Order of two Bloch levels at k = (1, 0, 0) in a body-centred tetragonal lattice with space group I4₁

A particle in the infinite continuum has H = −∇² + V, with

V = −0.8 C₁ − 0.4 C₂
C₁ = sin x sin y
C₂ = cos(2x − y) sin z − cos(x + 2y) cos z

The coordinates are the phases bᵢ·r of the conventional cell's reciprocal basis, so ∇² = ∂x² + ∂y² + 1.5∂z², with energies in units of ħ²b₁²/2m. Reciprocal vectors G = (h, j, l) have integer entries with h + j + l even, and |G|² = h² + j² + 1.5l².

At Bloch vector k = (1, 0, 0), sector A is odd under (x, y, z) → (−y, x + π, z + π/2). Sector B is even under (−y, x + π, z + π/2). Bound their lowest levels, E_A and E_B, and Δ = E_B − E_A.

Bounds are rounded outwards (lower ones down, upper ones up). Percentages, and bounds on Δ for this V, come from the printed numbers.

Term by term V ≥ −(0.8×1 + 0.4×2) = −1.6, and subdividing the cell proves V ≥ v = −1.13.

Sector A has symmetrized waves of kinetic energy 1, 3.5, 3.5, …, of which 13 are needed.

function | kinetic energy t | mean square
f₁ = sin x + sin y | 1 | 1
f₂ = sin(x + y) sin z + sin(x − y) cos z | 3.5 | 1/2
f₃ = sin(x + y) cos z − sin(x − y) sin z | 3.5 | 1/2
f₄ = sin(2x + y) + sin(x − 2y) | 5 | 1
f₅ = sin(2x − y) − sin(x + 2y) | 5 | 1
f₆ = sin 2x sin z + sin 2y cos z | 5.5 | 1/2
f₇ = sin 2x cos z − sin 2y sin z | 5.5 | 1/2
f₈ = sin 3x + sin 3y | 9 | 1
f₉ = sin(2x + 2y) cos z + sin(2x − 2y) sin z | 9.5 | 1/2
f₁₀ = sin(3x − y) sin z − sin(x + 3y) cos z | 11.5 | 1/2
f₁₁ = sin(3x + 2y) − sin(2x − 3y) | 13 | 1
f₁₂ = sin 4x sin z + sin 4y cos z | 17.5 | 1/2
f₁₃ = sin(3x + 3y) cos z − sin(3x − 3y) sin z | 19.5 | 1/2

C₁f₁ = (1/2) f₁ − (1/4) f₄ + (1/4) f₅
C₂f₁ = (1/2) f₃ + (1/2) f₆ − (1/2) f₉ + (1/2) f₁₀
Vf₁ = −0.4 f₁ − 0.2 f₃ + 0.2 f₄ − 0.2 f₅ − 0.2 f₆ + 0.2 f₉ − 0.2 f₁₀
C₁f₄ = −(1/4) f₁ − (1/4) f₅ + (1/4) f₈ − (1/4) f₁₁
C₂f₄ = −(1/2) f₂ − (1/2) f₇ + (1/2) f₁₂ − (1/2) f₁₃
Vf₄ = 0.2 f₁ + 0.2 f₂ + 0.2 f₅ + 0.2 f₇ − 0.2 f₈ + 0.2 f₁₁ − 0.2 f₁₂ + 0.2 f₁₃

So f₁ has energy θ = 1 − 0.4 = 0.6, and squared couplings (after normalization) w₃ = 0.2²/2 = 0.02, w₄ = 0.2² = 0.04, w₅ = 0.2² = 0.04, w₆ = 0.2²/2 = 0.02, w₉ = 0.2²/2 = 0.02 and w₁₀ = 0.2²/2 = 0.02. Orthogonal to f₁ and f₄, H ≥ t + v ≥ 3.5 − 1.13 = 2.37. So E = 0.5568 is a lower bound if the Schur complement of H − E on f₁ and f₄ is nonnegative. Each other function lowers that by at most the product of its couplings over t + v − E, which leaves [[a, b], [b, c]], with
a = 0.0432 − 0.02/1.8132 − 0.04/3.3132 − 0.02/3.8132 − 0.02/7.8132 − 0.02/9.8132 ≥ 0.01025
c = 4.4432 − 0.02/1.8132 − 0.04/3.3132 − 0.02/3.8132 − 0.04/7.3132 − 0.04/11.3132 − 0.02/15.8132 − 0.02/17.8132 ≥ 4.40345
|b| = |0.2 + 0.04/3.3132| ≤ 0.21208
As a > 0 and ac ≥ b², E_A ≥ 0.5568. From above, f₁ + u f₄ has energy (0.6 + 0.4 u + 5 u²)/(1 + u²), and u = −0.045 gives E_A ≤ 0.5910.

Sector B starts at t = 1, 3.5, 3.5, …, of which 13 are needed.

function | t | mean square
g₁ = sin x − sin y | 1 | 1
g₂ = sin(x + y) sin z − sin(x − y) cos z | 3.5 | 1/2
g₃ = sin(x + y) cos z + sin(x − y) sin z | 3.5 | 1/2
g₄ = sin(2x + y) − sin(x − 2y) | 5 | 1
g₅ = sin(2x − y) + sin(x + 2y) | 5 | 1
g₆ = sin 2x sin z − sin 2y cos z | 5.5 | 1/2
g₇ = sin 2x cos z + sin 2y sin z | 5.5 | 1/2
g₈ = sin 3x − sin 3y | 9 | 1
g₉ = sin(2x + 2y) cos z − sin(2x − 2y) sin z | 9.5 | 1/2
g₁₀ = sin(3x − y) sin z + sin(x + 3y) cos z | 11.5 | 1/2
g₁₁ = sin(3x + 2y) + sin(2x − 3y) | 13 | 1
g₁₂ = sin 4x sin z − sin 4y cos z | 17.5 | 1/2
g₁₃ = sin(3x + 3y) cos z + sin(3x − 3y) sin z | 19.5 | 1/2

C₁g₁ = −(1/2) g₁ − (1/4) g₄ + (1/4) g₅
C₂g₁ = −(1/2) g₃ − (1/2) g₆ − (1/2) g₉ + (1/2) g₁₀
Vg₁ = 0.4 g₁ + 0.2 g₃ + 0.2 g₄ − 0.2 g₅ + 0.2 g₆ + 0.2 g₉ − 0.2 g₁₀
C₁g₄ = −(1/4) g₁ + (1/4) g₅ + (1/4) g₈ − (1/4) g₁₁
C₂g₄ = (1/2) g₂ + (1/2) g₇ + (1/2) g₁₂ − (1/2) g₁₃
Vg₄ = 0.2 g₁ − 0.2 g₂ − 0.2 g₅ − 0.2 g₇ − 0.2 g₈ + 0.2 g₁₁ − 0.2 g₁₂ + 0.2 g₁₃

Here θ = 1 + 0.4 = 1.4, and w₃ = 0.2²/2 = 0.02, w₄ = 0.2² = 0.04, w₅ = 0.2² = 0.04, w₆ = 0.2²/2 = 0.02, w₉ = 0.2²/2 = 0.02 and w₁₀ = 0.2²/2 = 0.02. Keeping g₁ and g₄, with E = 1.3435 below 3.5 − 1.13:
a = 0.0565 − 0.02/1.0265 − 0.04/2.5265 − 0.02/3.0265 − 0.02/7.0265 − 0.02/9.0265 ≥ 0.00951
c = 3.6565 − 0.02/1.0265 − 0.04/2.5265 − 0.02/3.0265 − 0.04/6.5265 − 0.04/10.5265 − 0.02/15.0265 − 0.02/17.0265 ≥ 3.60214
|b| = |0.2 − 0.04/2.5265| ≤ 0.18417
As a > 0 and ac ≥ b², E_B ≥ 1.3435. From above, g₁ + u g₄ has energy (1.4 + 0.4 u + 5 u²)/(1 + u²), and u = −0.055 gives E_B ≤ 1.3890.

So far 0.7525 ≤ Δ ≤ 0.8322, which already puts A lower. Now let P project on a sector's n functions of least kinetic energy, listed above or not. Ritz's upper bound ignores the rest. Schur's lower bound keeps the couplings to them, but lowers V to −1.13 among them. Aronszajn's lowers W = V + 1.13 ≥ 0 to WP(PWP)⁻¹PW, and also bounds the second level, which Temple's inequality needs.

sector | n | Ritz (upper) | Schur | Aronszajn | Temple | (upper − best lower)/splitting | time
A | 1 | 0.600 | 0.555 | 0.557 | 0.509 | 5.4% | 4 ms
A | 3 | 0.594 | 0.557 | 0.559 | 0.540 | 4.4% | 4 ms
A | 7 | 0.5696 | 0.5642 | 0.5643 | 0.5536 | 0.67% | 4 ms
A | 16 | 0.5670 | 0.5645 | 0.5645 | 0.5587 | 0.31% | 5 ms
A | 36 | 0.564799 | 0.564786 | 0.564786 | 0.564718 | 0.0016% | 8 ms
B | 1 | 1.400 | 1.337 | 1.339 | 1.235 | 7.7% | 4 ms
B | 3 | 1.391 | 1.348 | 1.350 | 1.323 | 5.1% | 4 ms
B | 7 | 1.3656 | 1.3610 | 1.3611 | 1.3482 | 0.56% | 5 ms
B | 16 | 1.3635 | 1.3615 | 1.3615 | 1.3547 | 0.25% | 5 ms
B | 36 | 1.361730 | 1.361716 | 1.361716 | 1.361613 | 0.0018% | 9 ms

Hence 0.796917 ≤ Δ ≤ 0.796944, and A is lower. Among all the levels at this k (uncertified), E_A is band 1 and E_B is band 4.

First-order perturbation theory gives Δ = 0.8. Second order gives 0.6 − 0.02/2.5 − 0.08/4 − 0.02/4.5 − 0.02/8.5 − 0.02/10.5 ≈ 0.5633 for A, which is provably too low, by about 0.19% of |Δ|. For B it gives 1.4 − 0.02/2.5 − 0.08/4 − 0.02/4.5 − 0.02/8.5 − 0.02/10.5 ≈ 1.3633, which is provably too high, by about 0.20% of |Δ|.

With λV in place of V, second order predicts Δ ≈ 0.8 λ.

λ | predicted | certified Δ
−1 | −0.800 | [−0.797, −0.796]
0.25 | 0.200 | [0.199, 0.200]
0.5 | 0.400 | [0.399, 0.400]
1 | 0.800 | [0.796, 0.797]
2 | 1.60 | [1.57, 1.58]
4 | 3.20 | [2.90, 2.91]